Ising model on the hcp lattice: how to share the energy among clusters

The infinite hcp lattice consists of the integer points (x, y, z) with x − y ≡ 0 mod 3 for even z and x − y ≡ 1 mod 3 for odd z, with metric R² = x² + xy + y² + 2z². Each site has a spin σ = ±1, and H = Σ J σᵢσⱼ, counting each pair once, with couplings labelled by symmetry class.

class | R² | example | pairs per site
1 | 3 | (0,0,0) to (1,1,0), Δz = 0 | 3
1′ | 3 | (0,0,0) to (1,0,1), Δz = ±1 | 3
2 | 6 | (0,0,0) to (0,2,1) | 3
4′ | 9 | (0,0,0) to (3,0,0), Δz = 0 | 3

Bound the ground-state energy per site, E₀, for (J₁, J₁′, J₂, J₄′) = (2, 1, −1, 2), (4, −2, 3, 2) and (−6, 5, −3, 2).

With spatial averages C = ⟨σᵢσⱼ⟩, the energy per site is E = 3J₁C₁ + 3J₁′C₁′ + 3J₂C₂ + 3J₄′C₄′. If a cluster's energy ε averages to E over its symmetry images, then E₀ ≥ min ε. Equal shares divide each coefficient by the number of such terms in the cluster. Optimized shares, from a linear program, move weight between terms that are congruent under the lattice's symmetries. Consistent marginals also allow differences of congruent products that are not in H, which average to zero too. Every bound is checked exactly on all states. The clusters need not be nested, and a site's letter also stands for its value.

sites | cluster | terms in C₁, C₁′, C₂, C₄′ | states up to symmetry
8 | a (1,0,−1), b (1,−2,0), c (2,−1,0), d (0,0,0), e (3,0,0), f (1,1,0), g (−1,2,0), k (1,0,1) | 9, 6, 6, 3 | 60
10 | a (2,−1,0), b (0,0,0), c (3,0,0), d (1,1,0), e (−1,2,0), f (2,2,0), g (0,3,0), k (1,0,1), l (2,1,1), m (0,2,1) | 15, 9, 6, 6 | 208
13 | a (1,0,−1), b (2,1,−1), c (0,2,−1), d (2,−1,0), e (0,0,0), f (3,0,0), g (1,1,0), k (−1,2,0), l (2,2,0), m (0,3,0), o (1,0,1), p (2,1,1), r (0,2,1) | 18, 18, 12, 6 | 872

For (2, 1, −1, 2), take σ = −1 only where x + y ≡ 0 mod 2 (4-site cell, B19 order). Its moments (C₁, C₁′, C₂, C₄′) are (−1/3, −1/3, 1, −1/3), so E₀ ≤ −8. The table gives a lowest state of each cluster under equal shares, and its lower bounds. Gaps, in brackets, are relative to the ordering energy (a uniformly random configuration’s energy minus this one’s), 8. Consistent marginals gain nothing over optimized shares on these clusters. An entry “same” repeats the bound to its left.

sites | lowest state | equal | optimized
8 | ++−−+−++ | −14 (75%) | −9 (13%)
10 | ++−−−++−++ | −8 | same
13 | ++−+−+−+−+++− | −8 | same

So E₀ = −8. On 8 sites equal shares pick ++−−+−++, which, averaged over the cluster's symmetries, gives ⟨cd⟩ = 1 but ⟨bc⟩ = −1, although these are congruent.

For (4, −2, 3, 2), take σ = −1 only where x + y + z ≡ 0 mod 2 (4-site cell). Its moments are (−1/3, 1/3, −1, −1/3), so E₀ ≤ −17. Gaps, in brackets, are relative to the ordering energy, 17. Consistent marginals gain nothing over optimized shares on these clusters.

sites | lowest state | equal | optimized
8 | +−++−+−+ | −25 (47%) | −17
10 | ++−−−+++−− | −17 | same
13 | ++−−+−+−+−++− | −17 | same

So E₀ = −17.

For (−6, 5, −3, 2), take σ = −1 only where z ≡ 0 mod 2 (2-site cell). Its moments are (1, −1, −1, 1), so E₀ ≤ −18. Gaps, in brackets, are relative to the ordering energy, 18. Consistent marginals gain nothing over optimized shares on these clusters.

sites | lowest state | equal | optimized
8 | ++−−+−++ | −24 (33%) | −18
10 | ++++−+−−−+ | −304/15 (13%) | −18
13 | ++−−−−−+−+++− | −56/3 (3.7%) | −18

So E₀ = −18.

The linear programs for the two largest clusters took 0.08 s on 10 sites and 0.3 s on 13 sites.